7 to 28 fermions held together by a power-law potential in two dimensions

N identical fermions move in the two-dimensional continuum at zero total momentum, with H = Σpᵢ²/2m + Σv(rᵢⱼ) over all pairs and v(r) = r^(5/2). Units are ħ = m = 1. They have four spin states. Bound the bottom E of the spectrum when these hold 2 + 2 + 2 + 1, 4 + 3 + 2 + 1, 7 + 6 + 5 + 4 or 15 + 7 + 4 + 2 particles.

Bounds are rounded outwards (lower ones down, upper ones up), with each boson energy in the summary rounded up. Gaps come from the printed numbers.

Pairs. At zero total momentum H is the sum over pairs of ap² + v with a = 2/N (Hall–Post), so an even pair is above that operator's lowest even level, and an odd pair above its lowest odd one. Even pairs outnumber odd ones by at most Σ(column − row) over the Young diagram whose columns are the spin populations.
Stars. H is also half the sum, over each choice of a central particle, of the others moving independently around it in ap² + v with a = 1/(N − 1) (Lévy-Leblond). They must fill its levels by Pauli's rule. Let Fₙ be the sum of the lowest n states; labels such as 1p count the levels within a partial wave. A spin state with n particles then contributes [(N − n)Fₙ + nFₙ₋₁]/2.
Upper bounds come from determinants of oscillator orbitals, the lowest being exp(−r²/2s), filled in the order x, y, xx, xy, …. With Q quanta, their internal kinetic energy is (Q + (N − 1))/2s, and their potential energy is a sum of Talmi integrals Iₖ, the means of v in the densities r²ᵏ exp(−r²/2s). As v is convex in r², any tangent α + λr² lies below it, and that solvable problem bounds E from the same side (envelope theory).

N = 2 + 2 + 2 + 1. At a = 2/7 the even and odd levels are at least 1.046 and 2.206. The diagram gives 6, so on average at least 7.5 of the 21 pairs are odd, and E ≥ 13.5 × 1.046 + 7.5 × 2.206 ≥ 30.66. At a = 1/6 the lowest states are at or above 0.775 (1s) and 1.635 (1p ×2), so E ≥ 7.5 F₂ + 6 F₁ = 7.5 × 2.410 + 6 × 0.775 ≥ 22.72. The determinant has Q = 3 and ⟨H⟩ = 4.5/s + (51/4)I₀ + 6I₁ + (9/4)I₂. At s = 0.236, I₀, I₁, … ≈ 0.4433, 0.9973, 1.621, so ⟨H⟩ ≈ 19.07 + 15.28 and E ≤ 34.35. The tangent at r = 0.863 has α ≈ −0.1730 and λ ≈ 1.161, so E ≥ 21α + 9√(14λ) ≥ 32.65.

N = 4 + 3 + 2 + 1. At a = 1/5 the even and odd levels are at least 0.858 and 1.809. The diagram gives 0, so on average at least 22.5 of the 45 pairs are odd, and E ≥ 22.5 × 0.858 + 22.5 × 1.809 ≥ 60.00. At a = 1/9 the lowest states are at or above 0.619 (1s), 1.305 (1p ×2) and 2.029 (1d ×2), so E ≥ 3 F₄ + 5.5 F₃ + 5.5 F₂ + 5.5 F₁ = 3 × 5.258 + 5.5 × 3.229 + 5.5 × 1.924 + 5.5 × 0.619 ≥ 47.52. The determinant has Q = 7 and ⟨H⟩ = 8/s + (315/16)I₀ + (319/16)I₁ + (17/16)I₂ + (69/16)I₃. At s = 0.198, I₀, I₁, … ≈ 0.355918, 0.800816, 1.30133, 1.84354, so ⟨H⟩ ≈ 40.4040 + 32.3063 and E ≤ 72.72. The tangent at r = 0.859 has α ≈ −0.17097 and λ ≈ 1.1585, so E ≥ 45α + 16√(20λ) ≥ 69.32.

N = 7 + 6 + 5 + 4. At a = 1/11 the even and odd levels are at least 0.553 and 1.167. The diagram gives −24, so on average at least 127.5 of the 231 pairs are odd, and E ≥ 103.5 × 0.553 + 127.5 × 1.167 ≥ 206.0. At a = 1/21 the lowest states are at or above 0.386 (1s), 0.815 (1p ×2), 1.267 (1d ×2), 1.293 (2s) and 1.736 (1f ×2), so E ≥ 7.5 F₇ + 11.5 F₆ + 11.5 F₅ + 11.5 F₄ + 2 F₃ = 7.5 × 7.579 + 11.5 × 5.843 + 11.5 × 4.550 + 11.5 × 3.283 + 2 × 2.016 ≥ 218.1. The determinant has Q = 29 and ⟨H⟩ = 25/s + (4541/64)I₀ + (3075/32)I₁ − (203/32)I₂ + (967/16)I₃ − (319/64)I₄ + (475/32)I₅. At s = 0.135, I₀, I₁, … ≈ 0.2205, 0.4962, 0.8063, 1.142, 1.499, 1.874, so ⟨H⟩ ≈ 185.2 + 147.6 and E ≤ 332.8. The tangent at r = 0.821 has α ≈ −0.15269 and λ ≈ 1.1326, so E ≥ 231α + 50√(44λ) ≥ 317.6.

N = 15 + 7 + 4 + 2. At a = 1/14 the even and odd levels are at least 0.484 and 1.021. The diagram gives −112, so at least 245 of the 378 pairs are odd, and E ≥ 133 × 0.484 + 245 × 1.021 ≥ 314.5. At a = 1/27 the lowest states are at or above 0.336 (1s), 0.709 (1p ×2), 1.102 (1d ×2), 1.124 (2s), 1.510 (1f ×2), 1.541 (2p ×2), 1.929 (1g ×2), 1.965 (2d ×2) and 1.980 (3s), so E ≥ 6.5 F₁₅ + 7.5 F₁₄ + 10.5 F₇ + 3.5 F₆ + 12 F₄ + 2 F₃ + 13 F₂ + F₁ = 6.5 × 20.952 + 7.5 × 18.972 + 10.5 × 6.592 + 3.5 × 5.082 + 12 × 2.856 + 2 × 1.754 + 13 × 1.045 + 1 × 0.336 ≥ 417.1. The determinant has Q = 56 and ⟨H⟩ ≈ 41.5/s + 4067.7 s^(5/4). At s = 0.118, ⟨H⟩ ≈ 351.69 + 281.32 and E ≤ 633.1. The tangent at r = 0.872 has α ≈ −0.17751 and λ ≈ 1.1673, so E ≥ 378α + 83√(56λ) ≥ 603.9.

Summary. The first bound puts every pair in the even level. The gap is between the best lower bound and the upper one, relative to the trial state's kinetic energy.
N | no Pauli rule | parity | stars | envelope | upper bound | gap
2 + 2 + 2 + 1 | 21.96 | 30.66 | 22.72 | 32.65 | 34.35 | 8.9% (envelope)
4 + 3 + 2 + 1 | 38.61 | 60.00 | 47.52 | 69.32 | 72.72 | 8.4% (envelope)
7 + 6 + 5 + 4 | 127.7 | 206.0 | 218.1 | 317.6 | 332.8 | 8.2% (envelope)
15 + 7 + 4 + 2 | 182.9 | 314.5 | 417.1 | 603.9 | 633.1 | 8.3% (envelope)
Subtracting the energy of a Gaussian state of as many bosons proves that antisymmetry costs at least 32.65 − 22.00 = 10.65 for N = 7, 69.32 − 38.67 = 30.65 for N = 10, 317.6 − 128.1 = 189.5 for N = 22 and 603.9 − 183.4 = 420.5 for N = 28.